The spin of six strongly repelling electrons on a seven-site cluster with 13 bonds

The seven sites have one orbital each, and the 13 bonds are 1–2–…–7, 1–4, 2–5, 2–6, 2–7, 4–6, 4–7 and 5–7. The Hamiltonian is H = −t Σ hᵢⱼ + U Σ nᵢ↑nᵢ↓, where hᵢⱼ = Σσ (c†ᵢσ cⱼσ + h.c.) hops along a bond. Here t = −1, so energies are in units of |t|.

This finite Hubbard model holds six electrons, and E(S) is its lowest energy with total spin S. Which spin does the ground state have at large U, and from which U on can that be proved?

Each U that suffices for the proof is rounded up, as are bounds marked ≤, and any U up to which a trial state wins is rounded down. Ratios and percentages come from the printed numbers.

The one-electron levels are −2.73205, −1 (twice), 0 (twice), 0.73205 and 4. The fully polarized state fills the lowest six, for an energy of −4.0000 at any U. There is one hole, and the product of the matrix elements −t is positive around every loop, so Nagaoka's theorem puts that state among the lowest at U = ∞. Let T be the hopping, P project on states with no doubly occupied site, and Q = 1 − P. At U = ∞ only PTP is left.

S | multiplets in P | in Q | lowest of T | lowest of PTP
0 | 35 | 455 | −9.4641 | −3.2361
1 | 63 | 525 | −8.4641 | −3.7925
2 | 35 | 105 | −7.4641 | −3.9095
3 | 7 | 0 | −4.0000 | −4.0000

The septet wins at U = ∞, and since that state feels no repulsion, its energy E* ≈ −4.0000 is an upper bound at every U. For another spin, let γ be the height of PTP above E*, and κ the depth of T below E*, so that Q(H − E*)Q ≥ U − κ. With B = QTP, the Schur complement shows that this spin lies above E* once U > κ + ‖B(PTP − E*)⁻¹B†‖, and more crudely once U > κ + ‖B‖²/γ. For S = 2 the crude value is about 3.4641 + 18.00/0.0905. Keeping all of QHQ gives the exact U at which the spin passes E*. Each value is rounded up and verified (0.3 s in all), and covers every larger U.

S | κ | γ | ‖B‖² | U that suffices: crude | with the resolvent | with all of QHQ
0 | 5.4641 | 0.7639 | 26.00 | 39.5 | 20.7 | 13.8
1 | 4.4641 | 0.2075 | 24.71 | 124 | 47.8 | 42.2
2 | 3.4641 | 0.0905 | 18.00 | 203 | 48.9 | 44.5

So the ground state is a septet for every U ≥ 44.5. The crude test asks for 4.6 times that, and the resolvent for 1.10 times. Trial states show where full polarization fails. Moving the top electron to the lowest orbital with its spin reversed gains 3.4641, and costs U times the double occupancy Σ⟨nᵢ↑⟩⟨nᵢ↓⟩ = 2×0.6485×0.1485 + 2×0.7772×0.2772 + 3×0.7162×0.0495 ≈ 0.730. A Gutzwiller factor g on the doubly occupied amplitudes trades one for the other.

g | ⟨T⟩ − E* ≤ | double occupancy ≤ | beats E* for U <
1 | −3.4641 | 0.72991 | 4.74
0.7 | −3.2823 | 0.56975 | 5.76
0.5 | −2.7639 | 0.40320 | 6.85
0.3 | −1.6144 | 0.19564 | 8.25
0.2 | −0.7536 | 0.09756 | 7.72
0.1 | 0.2372 | 0.02632 | never

The best state with one reversed spin beats E* up to U = 44.4. The threshold for full polarization therefore lies between 44.4 and 44.5. The table's best Gutzwiller state gets to 19% of the latter. Uncertified values of E(S) − E*, for the spins that depend on U, are:

U | S = 0 | S = 1 | S = 2
1 | −3.789 | −3.385 | −2.775
2 | −2.480 | −2.494 | −2.181
5 | −1.126 | −1.312 | −1.050
10 | −0.291 | −0.640 | −0.434
20 | 0.268 | −0.228 | −0.145
50 | 0.614 | 0.033 | 0.011
100 | 0.688 | 0.120 | 0.051

Other electron numbers N < 7 go the same way.

N | E* | other S | κ | γ | ‖B‖² | U with the resolvent | with all of QHQ
2 | −4.2076 (S = 0) | 1 | −0.4756 | 0.4756 | 0.00 | 0 | 0
3 | −5.1315 (S = 1/2) | 3/2 | −0.3995 | 0.3995 | 0.00 | 0 | 0
4 | −5.7534 (S = 1) | 0 | 1.7107 | 0.6947 | 23.55 | 13.1 | 7.72
4 | the same | 2 | −1.0214 | 1.0214 | 0.00 | 0 | 0
5 | −5.2308 (S = 1/2) | 3/2 | 2.2333 | 0.2021 | 18.71 | 38.9 | 34.6
5 | the same | 5/2 | −0.4988 | 0.4988 | 0.00 | 0 | 0